Ground state of 19 particles with the Coulomb repulsion 1/r on a prolate spheroid

19 identical classical particles lie on the spheroid ρ² + (z/1.5)² = 1 (ρ is the distance from the z axis). Each of the 171 pairs adds v = 1/r, with r the straight-line distance. Enclose the lowest energy E₀ over all configurations.

Bounds are rounded outwards (lower ones down, upper ones up). Gaps come from the printed bounds.

The tangent in r² at r = 2.18 gives v ≥ 0.68807 − 0.048262r² (rounded outwards). All points lie in a ball of squared radius 2.25, so Σ_pairs r² ≤ 812.25, and E₀ ≥ 78.4. A regular 19-gon at ρ = 1 has the distances 0.329, 0.649, 0.952, 1.228, 1.471, 1.674, 1.832, 1.939, 1.993. Unrounded, they give v = 3.038, 1.540, 1.051, 0.8141, 0.6796, 0.5973, 0.5460, 0.5158, 0.5017, so E₀ ≤ 176.4.

The best of 600 numerical descents (point group C2), with its particles grouped by place on the meridian, and with distances and energies from the unrounded positions:
particles | ρ | z | azimuths φ (°) | nearest r | Σv within
1 | 0 | 1.5 | – | 0.744 | 0
4 | 0.65 to 0.73 | 1.03 to 1.14 | 0 94 180 274 | 0.74 to 0.86 | 5.544
4 | 0.96 to 0.97 | 0.34 to 0.44 | 38 150 218 330 | 0.92 to 0.96 | 4.119
2 | 1 | −0.045 | 91 271 | 0.99 | 0.500
4 | 0.89 to 0.93 | −0.68 to −0.54 | 24 142 204 322 | 0.93 to 0.94 | 4.472
2 | 0.702 | −1.068 | 79 259 | 0.839 | 0.712
2 | 0.379 | −1.388 | 173 353 | 0.757 | 1.320
Pairs between rows add 99.196. The total, verified and rounded up, gives E₀ ≤ 115.87.

Let K(x, x′) = Σ_m K_m(s, s′) cos m(φ − φ′), s being the place on the meridian. If each K_m is a positive semidefinite form in a few functions of s, then Σ_ij K, with i = j included, is a sum of squares. Subtracting it and sharing the one-body terms among the pairs gives E₀ ≥ 171 min [v − 2K(x, x′) + W(x) + W(x′)] with W = −K(x, x)/18. With functions adapted to the trial configuration above, a semidefinite program picks K at sampled positions, and the minimum is then bounded rigorously on small cells that cover all positions. Its dual, the relaxed optimum, is a pair distribution that no configuration need have. The table gives its (uncertified) particle count and mean z in zones cut midway between the rows above. Gaps are relative to 19a|v′(a)| = 20.6, with a = 0.922 the median nearest distance.
functions for m = 0, 1, … | relaxed optimum | lower bound | gap | seconds
5 2 1 | 0.41 at 1.5, 5.6 at 1.19, 1.68 at 0.29, 4.46 at −0.04, 0.86 at −0.35, 3.81 at −1.13, 2.18 at −1.35 | 106.92 | 43% | 4.8
6 4 3 1 | 2.06 at 1.5, 2.04 at 0.9, 5.41 at 0.55, 0.1 at 0.04, 5.6 at −0.58, 1.7 at −0.92, 2.09 at −1.49 | 113.34 | 12% | 5.8
9 6 5 4 2 1 | 1.26 at 1.47, 4.67 at 0.99, 1.9 at 0.41, 4 at −0.04, 2.26 at −0.63, 3.27 at −1, 1.64 at −1.44 | 115.52 | 1.7% | 6.4
11 9 8 7 6 4 3 2 | 0.82 at 1.47, 4.34 at 1.06, 3.48 at 0.44, 2.75 at −0.08, 3.58 at −0.62, 2.34 at −1.09, 1.69 at −1.38 | 115.72 | 0.73% | 7.0
13 12 12 11 9 8 7 5 4 3 1 | 0.81 at 1.46, 4.4 at 1.06, 3.38 at 0.43, 2.79 at −0.08, 3.48 at −0.61, 2.21 at −1.06, 1.93 at −1.38 | 115.74 | 0.63% | 12

A harmonic costs nothing on a thin ring where its own sum vanishes. On the trial's first row of 4, the unrounded angles give Σ_ij cos m(φ − φ′) = 0, 0.08, 0, 15.68, 0, 0.72, 0, 14.73, 0, 1.96 for m = 1 to 10. Of the best kernel's gap of 0.13 (with shares from unrounded values), 32% is the trial's Σ_ij K, led by m = 2 (18%), m = 4 (6%), m = 0 (4%) and m = 6 (3%). Passing from sampled positions to whole cells loses 22%, and the rest is pairs above the minimum.

The number n of particles with |z| < 1.5 cos(11π/32) ≈ 0.707 is 10 in the trial and 8.06 in the best kernel's relaxed optimum. Adding up the table's zones by their means would give 9.65, but the cut runs through a zone. Once n is fixed, pairs with two, one or no particles there can have separate minima. For n = 10 a new kernel gives 45 × 0.67694 + 90 × 0.67689 + 36 × 0.6768 ≥ 115.74. One more kernel is made for n = 0 to 9 together and one for n = 11 to 19 together (36 s in all), and each n takes the best bound from any kernel, the earlier ones included:
n | E, at least
0 to 10 | 115.74
11 | 115.75
12 | 115.76
13 | 115.77
14 | 115.78
15 | 115.79
16 | 115.80
17 | 115.81
18 | 115.82
19 | 115.83
No value of n is ruled out. In all, 115.74 ≤ E₀ ≤ 115.87, a gap of 0.63% against the tangent's 182%.